Relaxation rate of a birth–death process with division

A count n = 0, 1, 2, … rises by one at rate b(n) = 16 + n (inflow + division) and falls by one at rate d(n) = 4n + 0.2n(n − 1) (decay + pairwise competition). Bound the generator's gap Δ, with no cut-off on n.

Bounds are rounded outwards (lower ones down, upper ones up), and the constant B in Hardy's inequality is rounded up. Percentages come from the printed bounds.

For any observable f, the differences f(n+1) − f(n) decay under a tridiagonal matrix whose row n is −d(n), a(n) = b(n) + d(n+1), −b(n+1). Constants drop out, so its lowest level is Δ. A positive trial vector with successive ratios v(n) gives Chen's Barta-type bound Δ ≥ inf κ(n), κ = a(n) − d(n)/v(n−1) − b(n+1)v(n).
With v = 1, κ = 0.4n + 3, and runs 3, 3.4, 3.8, 4.2, 4.6, 5, …. Its least value is at n = 0, so Δ ≥ 3.

From π(n+1)/π(n) = b(n)/d(n+1), the equilibrium π runs 0.0168, 0.0672, 0.1359, 0.1853, 0.1914, 0.1595, 0.1116, 0.0675, 0.0359, 0.0171, 0.0074, 0.0029, …, with median 4. Hardy's inequality gives Δ ≥ 1/(4B), where B is the largest product of a tail's probability and the resistance Σ1/(πb) between it and the median. From the unrounded π, the largest on each side are 0.220 × 0.693 for n ≤ 2 and 0.244 × 0.560 for n ≥ 6. So Δ ≥ 1/(4 × 0.153) ≥ 1.63.

To force κ ≥ x, take p(n) = b(n+1)v(n) from the pivots p(n) = a(n) − x − b(n)d(n)/p(n−1):
n | b | d | a | p at x = 4.5, rounded down | at 4.7, up
0 | 16 | 0 | 20 | 15.5 | 15.3
1 | 17 | 4 | 25.4 | 16.5 | 16.3
2 | 18 | 8.4 | 31.2 | 17.5 | 17.3
3 | 19 | 13.2 | 37.4 | 18.5 | 18.3
4 | 20 | 18.4 | 44 | 19.6 | 19.2
5 | 21 | 24 | 51 | 20.7 | 20.1
6 | 22 | 30 | 58.4 | 22 | 20.9
7 | 23 | 36.4 | 66.2 | 23.6 | 21.5
8 | 24 | 43.2 | 74.4 | 25.9 | 21.5
9 | 25 | 50.4 | 83 | – | 19.7
10 | 26 | 58 | 92 | – | 10.8
11 | 27 | 66 | 101.4 | – | −68.3
As p(8) ≥ b(9), continue with v = 1. Then κ(9 + j) − 4.5 ≥ 0.4j + 2.1 ≥ 0, so Δ ≥ 4.5. The pivot −68.3 shows that a finite block has a level at or below 4.7, so Δ ≤ 4.7.

The same two tests, with x optimized:
pivots kept | tail v | Δ ≥ | Δ ≤ | width over the best upper bound | seconds
3 | 1 | 3.62 | 10.8 | 156% | 0.03
5 | 1 | 4.11 | 7.16 | 66% | 0.02
8 | 1 | 4.517 | 5.13 | 13% | 0.03
10 | 1 | 4.590 | 4.74 | 3.3% | 0.03
13 | 1 | 4.60778 | 4.6165 | 0.19% | 0.04
15 | 1 | 4.60853 | 4.60941 | 0.019% | 0.03
18 | 1 | 4.60860 | 4.60862 | <0.001% | 0.03

So 4.60860 ≤ Δ ≤ 4.60862, a width of under 0.001% of the upper bound. Hardy reaches 35% of that bound, and v = 1 reaches 65%. The test function n has ⟨b⟩/Var n ≈ 20.2/4.31, about 1.02 times that bound (uncertified).